Order of two Bloch levels at Γ in a base-centred orthorhombic lattice with space group Cmc2₁

A particle in the infinite continuum has H = −∇² + V, with

V = 1.5 C₁ + 1.5 C₂ + C₃
C₁ = cos x cos y
C₂ = cos x sin y sin z
C₃ = sin 2y cos z

The coordinates are the phases bᵢ·r of the conventional cell's reciprocal basis, so ∇² = ∂x² + 0.75∂y² + 1.25∂z², with energies in units of ħ²b₁²/2m. Reciprocal vectors G = (h, j, l) have integer entries with h + j even, and |G|² = h² + 0.75j² + 1.25l².

At Bloch vector k = (0, 0, 0), sector A is odd under (x, y, z) → (−x, y, z) and (x, −y, z + π). Sector B is odd under (−x, y, z) and (−x, −y, z + π). Bound their lowest levels, E_A and E_B, and Δ = E_B − E_A.

Bounds and percentage ranges are rounded outwards (lower limits down, upper ones up). Percentages and bounds on Δ come from the printed numbers.

Term by term V ≥ −(1.5×1 + 1.5×1 + 1×1) = −4, and subdividing the cell proves V ≥ v = −2.53.

Sector A has symmetrized waves of kinetic energy 1.75, 3, 3, …, of which twelve are needed.

function | kinetic energy t | mean square
f₁ = sin x sin y | 1.75 | 1/4
f₂ = sin x cos y cos z | 3 | 1/8
f₃ = sin 2x sin z | 5.25 | 1/4
f₄ = sin 2x cos z | 5.25 | 1/4
f₅ = sin x sin y cos 2z | 6.75 | 1/8
f₆ = sin 2x sin 2y | 7 | 1/4
f₇ = sin x sin 3y | 7.75 | 1/4
f₈ = sin 2x cos 2y sin z | 8.25 | 1/8
f₉ = sin 2x cos 2y cos z | 8.25 | 1/8
f₁₀ = sin x cos 3y cos z | 9 | 1/8
f₁₁ = sin 2x sin 2y sin 2z | 12 | 1/8
f₁₂ = sin x sin 3y cos 2z | 12.75 | 1/8

C₁f₁ = (1/4) f₆
C₂f₁ = (1/4) f₃ − (1/4) f₈
C₃f₁ = (1/2) f₂ − (1/2) f₁₀
Vf₁ = 0.5 f₂ + 0.375 f₃ + 0.375 f₆ − 0.375 f₈ − 0.5 f₁₀
C₁f₂ = (1/4) f₄ + (1/4) f₉
C₂f₂ = (1/8) f₁₁
C₃f₂ = (1/4) f₁ + (1/4) f₅ + (1/4) f₇ + (1/4) f₁₂
Vf₂ = 0.25 f₁ + 0.375 f₄ + 0.25 f₅ + 0.25 f₇ + 0.375 f₉ + 0.1875 f₁₁ + 0.25 f₁₂

So f₁ has energy θ = 1.75, and squared couplings (after normalization) w₂ = 0.5²/2 = 0.125, w₃ = 0.375² = 0.140625, w₆ = 0.375² = 0.140625, w₈ = 0.375²/2 = 0.0703125 and w₁₀ = 0.5²/2 = 0.125. Orthogonal to f₁ and f₂, H ≥ t + v ≥ 3 − 2.53 = 0.47. So E = 0.46 is a lower bound if the Schur complement of H − E on f₁ and f₂ is nonnegative. Each other function lowers that by at most the product of its couplings over t + v − E, which leaves 1/4 × [[a, b], [b, c]], with
a = 1.29 − 0.140625/2.26 − 0.140625/4.01 − 0.0703125/5.26 − 0.125/6.01 ≥ 1.158
c = 1.27 − 0.140625/2.26 − 0.03125/3.76 − 0.0625/4.76 − 0.0703125/5.26 − (9/512)/9.01 − 0.03125/9.76 ≥ 1.167
b = 0.25
As a > 0 and ac ≥ b², E_A ≥ 0.46. From above, f₁ + u f₂ has energy (1.75 + 0.5 u + 1.5 u²)/(1 + 0.5 u²), and u = −0.37 gives E_A ≤ 1.66.

Sector B starts at t = 1.75, 3, 3, …, of which ten are needed.

function | t | mean square
g₁ = sin x cos y | 1.75 | 1/4
g₂ = sin x sin y cos z | 3 | 1/8
g₃ = sin x sin y sin z | 3 | 1/8
g₄ = sin 2x | 4 | 1/2
g₅ = sin 2x cos 2y | 7 | 1/4
g₆ = sin 2x sin 2y cos z | 8.25 | 1/8
g₇ = sin 2x sin 2y sin z | 8.25 | 1/8
g₈ = sin x sin 3y cos z | 9 | 1/8
g₉ = sin 3x cos y | 9.75 | 1/4
g₁₀ = sin 3x sin y sin z | 11 | 1/8

C₁g₁ = (1/4) g₄ + (1/4) g₅
C₂g₁ = (1/4) g₇
C₃g₁ = (1/2) g₂ + (1/2) g₈
Vg₁ = 0.5 g₂ + 0.375 g₄ + 0.375 g₅ + 0.375 g₇ + 0.5 g₈
C₁g₄ = (1/2) g₁ + (1/2) g₉
C₂g₄ = (1/2) g₃ + (1/2) g₁₀
C₃g₄ = g₆
Vg₄ = 0.75 g₁ + 0.75 g₃ + g₆ + 0.75 g₉ + 0.75 g₁₀

Here θ = 1.75, and w₂ = 0.5²/2 = 0.125, w₄ = 0.375²×2 = 0.28125, w₅ = 0.375² = 0.140625, w₇ = 0.375²/2 = 0.0703125 and w₈ = 0.5²/2 = 0.125. Keeping g₁ and g₄, with E = 0.36 below 3 − 2.53:
a = 1.39 − 0.125/0.11 − 0.140625/4.11 − 0.0703125/5.36 − 0.125/6.11 ≥ 0.185
c = 7.28 − 0.28125/0.11 − 0.5/5.36 − 0.5625/6.86 − 0.28125/8.11 ≥ 4.513
b = 0.75
As a > 0 and ac ≥ b², E_B ≥ 0.36. From above, g₁ + u g₄ has energy (1.75 + 1.5 u + 8 u²)/(1 + 2 u²), and u = −0.16 gives E_B ≤ 1.64.

So far −1.3 ≤ Δ ≤ 1.18, which leaves the order open. Now let P project on a sector's n functions of least kinetic energy, listed above or not. Ritz's upper bound ignores the rest. Schur's lower bound keeps the couplings to them, but lowers V to −2.53 among them. Aronszajn's lowers W = V + 2.53 ≥ 0 to WP(PWP)⁻¹PW, and also bounds the second level, which Temple's inequality needs.

sector | n | Ritz (upper) | Schur | Aronszajn | Temple | (upper − best lower)/splitting | time
A | 1 | 1.75 | 0.37 | 0.42 | no bound | 1893% | 4 ms
A | 3 | 1.66 | 1.43 | 1.46 | 0.95 | 285% | 4 ms
A | 7 | 1.614 | 1.516 | 1.522 | 1.302 | 131% | 4 ms
A | 16 | 1.5568 | 1.5544 | 1.5545 | 1.5405 | 3.3% | 5 ms
A | 36 | 1.555000 | 1.554940 | 1.554941 | 1.554201 | 0.084% | 7 ms
A | 81 | 1.55494874 | 1.55494840 | 1.55494840 | 1.55494130 | 0.00048% | 15 ms
B | 1 | 1.75 | 0.35 | 0.41 | no bound | 1908% | 4 ms
B | 3 | 1.66 | 0.96 | 1.07 | −0.12 | 840% | 4 ms
B | 7 | 1.523 | 1.467 | 1.470 | 1.318 | 75% | 4 ms
B | 17 | 1.48541 | 1.48453 | 1.48454 | 1.47846 | 1.2% | 5 ms
B | 38 | 1.484751 | 1.484699 | 1.484700 | 1.484076 | 0.073% | 8 ms
B | 84 | 1.48470536 | 1.48470520 | 1.48470520 | 1.48470183 | 0.00023% | 17 ms

Hence −0.07024354 ≤ Δ ≤ −0.07024304, and B is lower. Among all the levels at this k (uncertified), E_A is band 6 and E_B is band 4.

First-order perturbation theory gives Δ = 0, missing the splitting. Second order gives 1.75 − 0.125/1.25 − 0.140625/3.5 − 0.140625/5.25 − 0.0703125/6.5 − 0.125/7.25 ≈ 1.554977 for A, which is provably too high, by 0.040% to 0.041% of |Δ|. For B it gives 1.75 − 0.125/1.25 − 0.28125/2.25 − 0.140625/5.25 − 0.0703125/6.5 − 0.125/7.25 ≈ 1.470156, which is provably too low, by about 21% of |Δ|.

Against E_A ≈ 1.5549, at n = 7 the Ritz value, 1.6133, is 0.0584 too high and the Schur bound, 1.5169, is 0.0380 too low. The omitted part of the state has mean kinetic energy 7.8 and mean potential −0.2 (uncertified), where the bound assumes −2.53. Giving every omitted function the least of their kinetic energies, 7, makes the Schur bound 1.4909, which multiplies its error by 1.7. Using the floor −4 instead makes the Schur bound 1.4480, which multiplies its error by 2.8.